Extended Bose–Hubbard model on the square–octagon lattice at filling 1

Each site of the infinite square–octagon lattice (the 4.8.8 tiling, whose squares are joined by link bonds) holds any number of bosons, n = b†b. A site has 2 square bonds and 1 link bond.
H = −Σ_square K_ij − 0.1 Σ_link K_ij + 2 Σ_square n_i n_j + 0.2 Σ_link n_i n_j + Σ u_i, with K_ij = b_i†b_j + h.c. and u = 2n(n − 1).
Bound e, the lowest energy per site at mean density ⟨n⟩ = 1.

Bounds and percentage ranges are rounded outwards (lower ends down, upper ends up). Gaps and other percentages come from the printed numbers.

Anderson's bound writes H as a sum of overlapping cluster Hamiltonians h, each at least its lowest level. A chemical potential handles the density: replacing u by v = u − 2n shifts e by −2. Each h conserves N = Σ n, so small N can be diagonalized (levels at or near the minimum are rounded down, to certified floors). For the tail of large N, h is bounded by a sum of one-site floors, since ±K_ij ≤ n_i + n_j, and n_i n_j ≥ 0.
A square bond has h = −K₁₂ + 2n₁n₂ + (10/21)(v₁ + v₂). On |1, 1⟩, |2, 0⟩ (symmetrized) it is [2/21, −2; −2, 0]. For N = 0…5 the lowest levels are 0, −1.9524, −1.953, −0.002, 3.901, 9.756. For whole n the floor is (20/21)n² − (61/21)n ≥ 2n − 43/7 on each end, so h ≥ 2N − 86/7, which is at least −0.2858 from N = 6 on.
A link bond has 0.1 times the h of a square bond.
So e ≥ 2 − 1.953 + 1/2 × (−0.1953) ≥ −0.051.

For the star of bonds around a site, let h be 0.74u − 2.73n at the centre, plus the mean of 0.24u − 1.64n − K + 2n n_centre over its 2 square neighbours, plus 0.02u − 0.09n − 0.05K + 0.1n n_centre for its link neighbour. For N = 0…7 the lowest levels are 0, −2.964, −3.77, −3.8591, −3.8599, −3.804, −3.715, −3.581, and none is below −3.399 from there to N = 24. For whole n the floor is 1.48n² − 5.26n ≥ 0.82n − 6.24 on the centre, 0.24n² − 1.56n ≥ 0.82n − 5.9 on each of 2 tips and 0.04n² − 0.18n ≥ 0.82n − 6.24 on one tip, so h ≥ 0.82N − 24.28, which is at least −3.78 from N = 25 on. The stars add up to H with u replaced by u − 4.46n, so e ≥ 4.46 − 3.8599 ≥ 0.600.

Trial states bound e from above. The best Gutzwiller product of one-site states that was found has probabilities P(0), P(1), … ≈ 0.203, 0.607, 0.178, 0.012, <0.001, … with |⟨b⟩| = 0.90. From its unrounded amplitudes, on-site energy 0.864, neighbours' interaction 2.1 and hopping −1.7 give e ≤ 1.264. Products of clusters of 2 sites, holding 1/2 of the square bonds, give 1.066. Those of 4 sites, holding all the square bonds, give 0.728.

In the table, a cluster's bonds first have equal weights within a class, each with its share of its ends. Then each u, n, K_ij and n_i n_j gets its own weight. The chemical potential is optimized for every entry. Sectors up to the listed N (lower for a row's smaller clusters) are certified one by one, on symmetric states, which hold the lowest level by Perron–Frobenius. A double star is a bond and every bond that touches it. 'With all neighbours' adds every adjacent site, and all bonds among them. An asterisk means that the tail's floor is reached, so a higher N could do better. Gaps from the reweighted bounds to 0.728 are relative to T = 1.81, the size of the hopping energy in the cluster product.
clusters | sites | N ≤ | states in the largest sector | e ≥ (equal) | e ≥ (reweighted) | gap | seconds
bonds | 2, 2 | 24 | 13 | −0.051 | −0.051 | 43% | 0.2
stars | 4 | 26 | 1925 | 0.539 | 0.603* | 6.9% | 4
4-rings + link bonds | 4, 2 | 15 | 120 | 0.577 | 0.577 | 8.3% | 0.2
double stars | 6, 6 | 22 | 40404 | 0.217* | 0.606* | 6.7% | 32
bonds with all neighbours | 6, 6 | 22 | 40404 | 0.167* | 0.637* | 5.0% | 40

For the bonds with all neighbours, leaving the weights of n, of u or of the bonds unoptimized gives 0.616, 0.567 or 0.614. With all weights free, also making equivalent sites agree on every P(n) up to n = 4 gives 0.701. Thus 0.701 ≤ e ≤ 0.728, and the Gutzwiller bound is too high by 29% to 32% of T.

With the hopping scaled by s, using reweighted stars:
s | e ≥ | Gutzwiller e ≤ | its largest |⟨b⟩|
1/4 | 1.895 | 2.100 | 0
1/2 | 1.543 (limited by the tail) | 1.994 | 0.70
3/4 | 1.092 | 1.668 | 0.85
5/4 | 0.119 (limited by the tail) | 0.825 | 0.93
3/2 | −0.381 (limited by the tail) | 0.365 | 0.94
2 | −1.392 (limited by the tail) | −0.592 | 0.96
As e is concave in s, the true hopping energy at s = 1 is at least (−1.392 − 0.728)/1 = −2.12 and at most (0.728 − 1.543)/0.5 = −1.63.